Glauber dynamics of the Ising model with mixed couplings in a field on the tetragonal lattice

Every site of the tetragonal lattice (each site has 4 in-plane bonds and 2 interlayer bonds) has a spin + or −. A configuration's weight has a factor 3/5 per in-plane bond with equal spins, 10/9 per interlayer bond with equal spins and 3 per +. At rate 1 each site is redrawn given the rest. Bound the generator's least nonzero decay rate Δ, for all large periodic systems whose sides are multiples of 6 cells.

All bounds and ranges are rounded outwards (lower limits down, upper ones up). The percentage width comes from the printed bounds.

Dobrushin's bound. A one-site difference between two coupled copies heals at rate 1. It spreads to a neighbour no faster than its influence, the total variation by which it changes that neighbour's law. So Δ ≥ 1 − Σ influence. Throughout, outside neighbours are treated as independent, even if shared or adjacent, which only adds cases. A site's law, as one neighbour (the partner) changes, with one row for each value of its odds:
other neighbours | odds +:− without the partner | P(+) if the partner is +, − | influence (decimals rounded up)
in-plane bond (largest only):
in-plane +++, interlayer ++ | 4:5 | 12/37, 4/7 | 64/259
in-plane +++, interlayer +− | 81:125 | 243/868, 27/52 | 675/2821
in-plane +++, interlayer −− | 6561:12500 | 19683/82183, 2187/4687 | 0.2272
in-plane ++−, interlayer ++ | 20:9 | 4/7, 100/127 | 192/889
in-plane ++−, interlayer +− | 9:5 | 27/52, 3/4 | 3/13
in-plane ++−, interlayer −− | 729:500 | 2187/4687, 243/343 | 0.2419
in-plane +−−, interlayer +− | 5:1 | 3/4, 25/28 | 1/7
in-plane +−−, interlayer −− | 81:20 | 243/343, 27/31 | 0.1626
interlayer bond (largest only):
in-plane ++++, interlayer + | 54:125 | 12/37, 243/868 | 0.0444
in-plane ++++, interlayer − | 2187:6250 | 243/868, 19683/82183 | 0.0405
in-plane +++−, interlayer + | 6:5 | 4/7, 27/52 | 19/364
in-plane +++−, interlayer − | 243:250 | 27/52, 2187/4687 | 0.0527
in-plane ++−−, interlayer + | 10:3 | 100/127, 3/4 | 19/508
in-plane ++−−, interlayer − | 27:10 | 3/4, 243/343 | 57/1372
in-plane +−−−, interlayer + | 250:27 | 2500/2743, 25/28 | 0.0186
in-plane +−−−, interlayer − | 15:2 | 25/28, 27/31 | 19/868
With the largest influences rounded up, 1 − (4·64/259 + 2·0.0527) is about −0.094, so it fails.

Pairs. Minus the generator is a sum H of projectors hₓ = 1 − (conditional average over site x), which commute unless adjacent, so H² ≥ H + Σ{h,h′} over bonds. Also {h,h′} ≥ −c(h + h′), with c the two sites' maximal correlation given the rest. The largest distinct values:
bond | their odds without each other | joint weights | c²
in-plane | 4:5, 4:5 | [[48,100], [100,75]] | 6400²/(148·175·148·175) = 4096/67081
interlayer | 243:250, 243:250 | [[59049,54675], [54675,62500]] | 0.00277
So the largest c on each bond equals the largest influence, and this gains nothing on Dobrushin.

The coefficient of h may depend on the other sites, which h leaves alone. An exact check shows {h,h′} + ah + a′h′ ≥ 0 with these a, listed by the site's odds without its partner, for partner +, −:
interlayer bond: 54:125 → 0.06, 0.038; 2187:6250 → 0.056, 0.035; 243:250 → 0.065, 0.043; 250:27 → 0.021, 0.012; 6250:243 → 0.009, 0.005; 125:6 → 0.01, 0.007; 6:5 → 0.064, 0.04; 10:3 → 0.043, 0.026; 27:10 → 0.047, 0.031; 15:2 → 0.023, 0.016
in-plane bond: 4:5 → 0.205, 0.28; 81:125 → 0.211, 0.256; 6561:12500 → 0.217, 0.232; 20:9 → 0.178, 0.321; 9:5 → 0.193, 0.31; 729:500 → 0.208, 0.298; 500:81 → 0.107, 0.283; 5:1 → 0.124, 0.282; 81:20 → 0.142, 0.28; 12500:729 → 0.049, 0.231; 125:9 → 0.059, 0.231; 45:4 → 0.07, 0.232
Over its bonds, a site's a add up, for example, to 0.038 + 0.056 + 4·0.211 = 0.938 amid in-plane ++++, interlayer +−; 2·0.064 + 0.28 + 3·0.178 = 0.942 amid in-plane +++−, interlayer ++; 0.065 + 0.04 + 0.256 + 3·0.193 = 0.94 amid in-plane +++−, interlayer +−; 2·0.043 + 2·0.321 + 2·0.107 = 0.942 amid in-plane ++−−, interlayer ++; 0.026 + 0.047 + 2·0.31 + 2·0.124 = 0.941 amid in-plane ++−−, interlayer +−; 2·0.043 + 0.232 + 3·0.208 = 0.942 amid in-plane +++−, interlayer −−; 2·0.031 + 2·0.298 + 2·0.142 = 0.942 amid in-plane ++−−, interlayer −−. The largest possible sum is 0.942, so Δ ≥ 0.058.

Clusters. A semidefinite program shares the products in H² among the bonds and the connected sets of k sites, so that each set's Σb{h,h′} + Σah is ≥ 0 for every boundary. Then Δ ≥ 1 − Σa, summed over the sets that contain a site.
k | shapes | boundary cases | Δ ≥ (each a constant) | Δ ≥ (each a depends on the neighbours) | unknowns in the latter | seconds
2 | 2 | 133 | fails (≈ −0.094) | 0.0626 | 44 | 0.1
3 | 3 | 2070 | fails (≈ −0.066) | 0.0848 | 213 | 5
Without the positive products of non-neighbours, k = 3 gives 0.0765.

Upper bound. Δ ≤ ⟨H²⟩/⟨H⟩ for any test function. Take Σεₓuₓ, with u = 1, −1 on +, − and ε changing sign across in-plane bonds only. With dₓ = hₓuₓ, the ratio is 1 + 2Σ_bonds Re(ε*ε′)⟨dd′⟩/Σ_sites |ε|²⟨d²⟩. Each average lies between its extremes over all boundary conditions of a surrounding patch:
patch | ⟨d²⟩ | ⟨dd′⟩ in-plane | ⟨dd′⟩ interlayer | Δ ≤
12 sites (0.05 s) | 0.426 to 0.886 | 0.082 to 0.205 | −0.0432 to −0.0096 | 0.609
14 sites (0.05 s) | 0.442 to 0.88 | 0.084 to 0.204 | −0.0423 to −0.0101 | 0.596
20 sites (1 s) | 0.483 to 0.86 | 0.091 to 0.2 | −0.0397 to −0.0115 | 0.550
Per cell, the last is 1 + (−4·0.091 − 2·0.0115)/(0.86). So 0.0848 ≤ Δ ≤ 0.550, a width of 85% of the upper bound.